Temple's bound for an excited level of HeH₅⁶⁺ as a piece of the face-centred cubic lattice

Nuclei 1–6, of charges 1, 1, 2, 1, 1, 1, are fixed at (0,1,1), (1,0,1), (1,1,0), (2,2,0), (2,3,1) and (3,2,1), in units of 1.5/√2. An electron in ℝ³, at distances r₁, …, r₆ from them, has H = −½Δ − 1/r₁ − 1/r₂ − 2/r₃ − 1/r₄ − 1/r₅ − 1/r₆ in atomic units. We enclose the lowest level E that transforms like x−y under Cs, about the centroid, from a trial function's mean ⟨H⟩ and variance σ².

Bounds are rounded outwards (lower ones down, upper ones up), and gaps come from the printed numbers. Each basis's ⟨H⟩ and Eckart's numerator are rounded up, and ρ and Eckart's denominator down.

The point group Cs makes the sites within {1,2} and {5,6} equivalent. The distances, which the sums use unrounded, are
site | to 1 | to 2 | to 3 | to 4 | to 5 | to 6 | others' charge/distance, summed
1 | 0 | 1.5 | 1.5 | 2.60 | 3 | 3.35 | 3.02
3 | 1.5 | 1.5 | 0 | 1.5 | 2.60 | 2.60 | 2.77
4 | 2.60 | 2.60 | 1.5 | 0 | 1.5 | 1.5 | 3.44
5 | 3 | 3.35 | 2.60 | 1.5 | 0 | 1.5 | 2.73

All trial functions below have E's symmetry. If ρ is at most the next level of that symmetry, then ⟨(H−E)(H−ρ)⟩ ≥ 0, so E ≥ ⟨H⟩ − σ²/(ρ − ⟨H⟩) once ⟨H⟩ < ρ. Birman–Schwinger with N Sturmian shells on each of the 6 sites and a bounded tail certifies these floors under the first three such levels:
N | lowest | second | third | time
2 | −4.45 | −4.42 | −3.63 | 30 ms
4 | −3.10 | −2.74 | −2.28 | 30 ms
6 | −2.99 | −2.54 | −2.07 | 0.1 s
8 | −2.97 | −2.50 | −2.05 | 0.5 s
11 | −2.960 | −2.488 | −2.033 | 5.7 s
So take ρ = −2.49.

As a first trial function u, add up
6e^(−0.25rᵢ²) + 10e^(−1.2rᵢ²) + 3e^(−8rᵢ²) for i = 1, and its negative for i = 2;
3e^(−0.25rᵢ²) + 3e^(−1.2rᵢ²) + e^(−8rᵢ²) for i = 5, and its negative for i = 6.
With T = −½Δ and V = T − H, normalized u has ⟨T⟩ = 1.147, ⟨V⟩ = 3.804, ‖Tu‖² = 3.133, 2⟨Tu,Vu⟩ = 12.365 and ⟨V²⟩ = 16.911. So ⟨H⟩ is in [−2.657, −2.656] and σ² = ‖Hu‖² − ⟨H⟩² ≈ 3.133 − 12.365 + 16.911 − 7.059, from unrounded integrals, is at most 0.620, which gives E ≥ −2.657 − 0.620/0.166 ≥ −6.40.

Now give each site Gaussians with exponents 0.025×2.5ʲ, j = 0–32 for s, 0–16 for p, 0–7 for d and 2–5 for f, and keep their combinations of that symmetry; the interval integrals take 24 s. Temple uses the Ritz vector, and Lehmann's bound is Temple's maximized over the basis, which grows in j or in angular momentum, whichever gives the smaller σ². The split is the percentage of σ² within 0.08 of a site, from 0.08 to 0.8, and beyond 0.8 (uncertified).
basis | size | ⟨H⟩ | σ² ≤ | split | Temple | Lehmann | its gap/(−E)
s, j≤4 | 10 | −2.658 | 0.799 | 28/46/26 | −7.42 | −7.10 | 150%
sp, j≤4 | 50 | −2.923 | 0.424 | 34/52/14 | −3.91 | −3.64 | 24%
sp, j≤7 | 80 | −2.943 | 0.196 | 69/14/17 | −3.38 | −3.28 | 11%
sp, j≤11 | 120 | −2.943 | 0.0717 | 38/14/48 | −3.11 | −3.09 | 5.0%
spd, j≤11 | 232 | −2.9571 | 0.0288 | 92/2/6 | −3.019 | −3.011 | 1.8%
spd, j≤16 | 282 | −2.95712 | 0.00496 | 57/11/32 | −2.9678 | −2.9666 | 0.32%
spd, j≤21 | 292 | −2.95712 | 0.00250 | 14/22/64 | −2.9625 | −2.9613 | 0.14%
spdf, j≤21 | 372 | −2.957384 | 0.000405 | 69/10/21 | −2.95826 | −2.95819 | 0.027%
spdf, j≤26 | 382 | −2.957384 | 0.000159 | 21/26/53 | −2.95773 | −2.95766 | 0.0093%
spdf, j≤32 | 394 | −2.957384 | 0.000133 | 6/31/63 | −2.95767 | −2.95761 | 0.0076%
In the last row Temple's bound is 0.000133/0.467 ≈ 0.00028 under ⟨H⟩, and beats the Sturmian floor −2.960.

Raising the top exponent from 596 to 58208 divides σ² by 5.8 and lifts Temple's bound by 0.051, while the unrounded ⟨H⟩ moves by 2×10⁻⁶. A missing cusp costs variance in proportion to (charge × ψ)² at the site. The best ψ has |ψ| = 0.39 at {1,2}, |ψ| < 0.0001 at {3}, |ψ| < 0.0001 at {4} and |ψ| = 0.17 at {5,6}, which, counting every site, predicts shares of 84%, <1%, <1% and 16%; within 0.08 of the sites, the row spd, j≤11 has 84%, <1%, <1% and 16%.

Leaving out some of the 394 functions moves the two unrounded bounds as follows:
left out | ⟨H⟩ rises by | Lehmann falls by
j>11 | 1.6×10⁻⁶ | 0.049
exponents up to 0.0625 | 1.1×10⁻⁶ | 1.1×10⁻⁵
p | 0.0086 | 0.13
d | 0.0048 | 0.038
f | 0.00026 | 0.0030
those on {1,2} | 0.022 | 0.017
those on {3} | 0.0049 | 0.050
those on {4} | 0.00032 | 0.0036
those on {5,6} | 0.0039 | 0.0022

The second level's floor from N = 2, −4.42, is under E itself and can't serve as ρ. With ρ = −2.74 from N = 4, Temple's last gap would be 0.00061 in place of 0.00028. Lehmann's method with two levels under ρ = −2.04 gives E ≥ −2.95750. Its floor for the second level of this symmetry, with the second Ritz value, puts that level in [−2.48192, −2.48181], which is [0.47546, 0.47569] above E. By Eckart's inequality, at most (⟨H⟩ − E)/(ρ − E) ≤ 0.00012/0.467 ≤ 0.00026 of the last Ritz vector's squared norm lies outside the true state. Altogether −2.9575 ≤ E ≤ −2.957384.